The size of the ground state of a stretched-exponential well, from energies alone

In the continuum in three dimensions, H = −∇² + V(r) (ħ = 1, mass ½), with V(r) = −25e^(−√r). Without its wavefunction, bound the ground state's kinetic energy ⟨T⟩, ⟨r²⟩, ⟨1/r⟩, the probability P of r < 1.5, and the polarizability α, defined by the second-order shift −½αF² under a potential Fz. Each gap is relative to the middle of its interval.

Bounds are rounded outwards (lower ones down, upper ones up), and the least transition energy Δ is rounded down. Gaps and other percentages come from the printed numbers.

Validated node counts give −7.857377 < E < −7.857376 for the ground state, and put the lowest p level above −5.203408. So every dipole transition costs at least Δ = 2.65396. The Thomas–Reiche–Kuhn sum Σ(Eₙ − E)|⟨n|z|0⟩|² = 1 then gives ⟨r²⟩ ≤ 3/Δ ≤ 1.1304 and ⟨T⟩ ≥ 3Δ/4 ≥ 1.9904 (Bertlmann–Martin).

For any f, the ground-state energy E(δ) of H + δf is concave in δ, with slope ⟨f⟩ at 0. So ⟨f⟩ lies between (E(δ) − E)/δ and (E − E(−δ))/δ, which need only lower bounds on E(±δ) and the upper bound on E. A numerical wavefunction was used to choose the size of δ, but any δ gives valid bounds.

For f = T, which changes the mass:
δ | E(δ) above | lower | E(−δ) above | upper | gap
0.1 | −7.6457 | 2.11 | −8.0912 | 2.34 | 10%
0.02 | −7.813406 | 2.198 | −7.902225 | 2.243 | 2.0%
0.004 | −7.848514 | 2.2155 | −7.866276 | 2.2250 | 0.43%

For f = r², H − δf is unbounded below, which gives no upper bound:
δ | E(δ) above | lower
0.2 | −7.65267 | 1.023
0.04 | −7.814757 | 1.065
0.008 | −7.848776 | 1.0750

For f = 1/r:
δ | E(δ) above | lower | E(−δ) above | upper | gap
0.2 | −7.57214 | 1.426 | −8.15267 | 1.477 | 3.5%
0.04 | −7.799535 | 1.446 | −7.915621 | 1.457 | 0.76%
0.008 | −7.845777 | 1.4498 | −7.868994 | 1.4523 | 0.17%

For P, f is 1 inside r = 1.5 and 0 outside:
δ | E(δ) above | lower | E(−δ) above | upper | gap
0.2 | −7.680951 | 0.8821 | −8.035296 | 0.8896 | 0.85%
0.04 | −7.821968 | 0.8852 | −7.892847 | 0.8868 | 0.18%
0.008 | −7.850291 | 0.88562 | −7.864467 | 0.88638 | 0.086%

From ⟨T⟩ ≤ 2.225, Heisenberg's inequality gives ⟨r²⟩ ≥ 2.25/⟨T⟩ ≥ 1.0112, and its Coulomb version gives ⟨1/r⟩ ≤ √⟨T⟩ ≤ 1.4917. The first is exact for a Gaussian and the second for an exponential. At the uncertified true values, ⟨T⟩ ≈ 2.2202, ⟨r²⟩ ≈ 1.0777 and ⟨1/r⟩ ≈ 1.4511, these two inequalities miss by 6.0% and 2.7%, while the sum rule misses ⟨r²⟩ by 4.9% and ⟨T⟩ by 10%.

Altogether 1.075 ≤ ⟨r²⟩ ≤ 1.1304. Since α = 2Σ|⟨n|z|0⟩|²/(Eₙ − E), Cauchy–Schwarz with the sum rule gives α ≥ ⟨r²⟩²/4.5 ≥ 0.256 (Kirkwood), and replacing each denominator by Δ gives α ≤ 2⟨r²⟩/(3Δ) ≤ 0.284.

The same steps for other parameters, each with its own small δ:
- V = −e^(−√r) has Δ = 0.053177 and 0.03988 ≤ ⟨T⟩ ≤ 0.05697, so 39.49 ≤ ⟨r²⟩ ≤ 56.42, which miss the uncertified 46.433 by 15% and 22%. Concavity gives ⟨r²⟩ ≥ 46.08, so 471 ≤ α ≤ 708.
- V = −5e^(−√r) has Δ = 0.46978 and 0.3523 ≤ ⟨T⟩ ≤ 0.4165, so 5.402 ≤ ⟨r²⟩ ≤ 6.386, which miss the uncertified 5.9117 by 8.6% and 8.0%. Concavity gives ⟨r²⟩ ≥ 5.886, so 7.69 ≤ α ≤ 9.07.